The scattering length of the potential r e^(−r) + 12e^(−2r) in the s wave, bounded by its Born series

In the continuum in three dimensions, H = −∇² + g v(r) (ħ = 1, mass ½), with v(r) = r e^(−r) + 12e^(−2r). At zero energy and ℓ = 0 the radial function R approaches 1 − a/r. How tightly do N Born terms confine a at g = 0.5 and g = −0.18, and what changes with v multiplied by e^(−r)?

Bounds are rounded outwards (lower ones down, upper ones up), as is the limit on the eigenvalues x, but coefficients in formulas go to the nearest. Percentages, except shares of μ, come from the printed numbers.

Expand r R = Σ(−g)ⁿfₙ from the free solution f₀ = r. Later orders are bounded and solve −fₙ₊₁″ = v fₙ with fₙ₊₁(0) = 0. Then a = m₀g − m₁g² + m₂g³ − …, with mₙ = fₙ₊₁(∞).

v f₀ = r²e^(−r) + 12r e^(−2r)
f₁ = 9 − (6 + 4r + r²)e^(−r) − (3 + 3r)e^(−2r)
m₀ = 9
v f₁ = 9r e^(−r) + (108 − 6r − 4r² − r³)e^(−2r) − (72 + 51r + 15r²)e^(−3r) − (36 + 36r)e^(−4r)
f₂ = 1799/72 − (18 + 9r)e^(−r) − (93/4 − 37r/8 − 7r²/4 − r³/4)e^(−2r) + (116/9 + 71r/9 + 5r²/3)e^(−3r) + (27/8 + 9r/4)e^(−4r)
m₁ = 1799/72 ≈ 24.98611
v f₂ = 1799r e^(−r)/72 + (1799/6 − 18r − 9r²)e^(−2r) − (216 + 525r/4 − 37r²/8 − 7r³/4 − r⁴/4)e^(−3r) − (279 − 1231r/18 − 260r²/9 − 14r³/3)e^(−4r) + (464/3 + 2353r/24 + 89r²/4)e^(−5r) + (81/2 + 27r)e^(−6r)
f₃ = 47822377/607500 − (1799/36 + 1799r/72)e^(−r) − (805/12 − 9r − 9r²/4)e^(−2r) + (32237/972 + 4345r/324 − 73r²/72 − 29r³/108 − r⁴/36)e^(−3r) + (1045/72 − 3691r/576 − 323r²/144 − 7r³/24)e^(−4r) − (59767/7500 + 13901r/3000 + 89r²/100)e^(−5r) − (11/8 + 3r/4)e^(−6r)
m₂ = 47822377/607500 ≈ 78.71996
m₃ ≈ 253.6191, m₄ ≈ 820.9131, m₅ ≈ 2659.841

These are moments of a positive measure μ on the eigenvalues x of the Birman–Schwinger kernel K = √v (−∇²)⁻¹ √v, and a = ∫ g dμ/(1 + gx). Here Tr K = 5 and Tr K² = 403/36 ≈ 11.194, which exceeds each x², so 0 < x < 1/0.29. For g > −0.29, Jensen's inequality for dμ shows that 9g/(1 + 1799g/648) is below a for repulsion and above it for attraction. For x dμ it gives a ≤ 9g − (1799g²/72)/(1 + 3.15055g). For (1 − 0.29x)dμ, whose mean is (m₁ − 0.29m₂)/(m₀ − 0.29m₁) ≈ 1.22992, it gives a ≥ 2.72652g/(1 + 1.22992g) + 6.27348g/(1 + 100g/29). With m₀m₂ − m₁² = 272723471/3240000, m₀m₃ − m₁m₂ ≈ 315.67 and m₁m₃ − m₂² ≈ 140.12, the two-point Gauss rule sharpens the first formula to (9g + 8.76536g²)/(1 + 3.75016g + 1.66467g²). Decimals are shown rounded, while these formulas, the Born sums and the bounds use unrounded ones. The tables use such rules for N moments, fixing nodes at the ends of the range as needed (Radau, Lobatto), and gaps are relative to a as found by direct integration.

At g = 0.5 the series diverges, its radius being below m₀/m₁ ≈ 0.3602:
N | Born sum | lower | upper | gap
1 | 4.500 | 1.65 | 4.50 | 140%
2 | −1.747 | 1.88 | 2.21 | 16%
3 | 8.093 | 1.995 | 2.075 | 3.9%
4 | −7.758 | 2.0330 | 2.052 | 0.93%
5 | 17.90 | 2.0339 | 2.03537 | 0.072%
6 | −23.66 | 2.0351489 | 2.03528 | 0.0064%
Direct integration (uncertified) gives 2.0351569, so the upper bound has 89% of the slack at N = 4.

At g = −0.18 the sector has no bound state, since 0.18 < 0.29:
N | Born sum | lower | upper | gap
1 | −1.620 | −4.28 | −1.62 | 75%
2 | −2.430 | −3.76 | −3.23 | 15%
3 | −2.889 | −3.608 | −3.490 | 3.3%
4 | −3.155 | −3.554 | −3.5259 | 0.80%
5 | −3.310 | −3.5288 | −3.527092 | 0.048%
6 | −3.400 | −3.527216 | −3.52714141 | 0.0021%
Direct integration (uncertified) gives −3.52714226, so the four-term sum misses by 11% and the Gauss rule by 0.035%.

With v multiplied by e^(−r):
v f₀ = r²e^(−2r) + 12r e^(−3r)
f₁ = 91/72 − (3/8 + r/2 + r²/4)e^(−2r) − (8/9 + 4r/3)e^(−3r)
m₀ = 91/72 ≈ 1.263889
v f₁ = 91r e^(−2r)/72 + 91e^(−3r)/6 − (3r/8 + r²/2 + r³/4)e^(−4r) − (9/2 + 62r/9 + 13r²/3)e^(−5r) − (32/3 + 16r)e^(−6r)
f₂ = 10329931/8640000 − (91/288 + 91r/288)e^(−2r) − 91e^(−3r)/54 + (15/512 + 37r/512 + 7r²/128 + r³/64)e^(−4r) + (3733/11250 + 466r/1125 + 13r²/75)e^(−5r) + (4/9 + 4r/9)e^(−6r)
m₁ = 10329931/8640000 ≈ 1.195594
m₂ ≈ 1.260433, m₃ ≈ 1.349714
Now Tr K = 19/12 ≈ 1.5833 and Tr K² = 349069/288000 ≈ 1.2120, so 0 < x < 1/0.9. For g > −0.9, 0.265791g/(1 + 0.325805g) + 0.998098g/(1 + 10g/9) ≤ a ≤ 91g/72 − 1.19559g²/(1 + 1.05423g). At g = 0.5 that is 0.43509 ≤ a ≤ 0.43622, around the integrated 0.435708, a gap of 0.26% instead of 3.9%. The Gauss rule (91g/72 + 0.341147g²)/(1 + 1.21588g + 0.152916g²) gives a ≥ 0.435696. Numerically, the largest x is 1/0.9307 instead of 1/0.3085, and its share of μ 86% instead of 83%.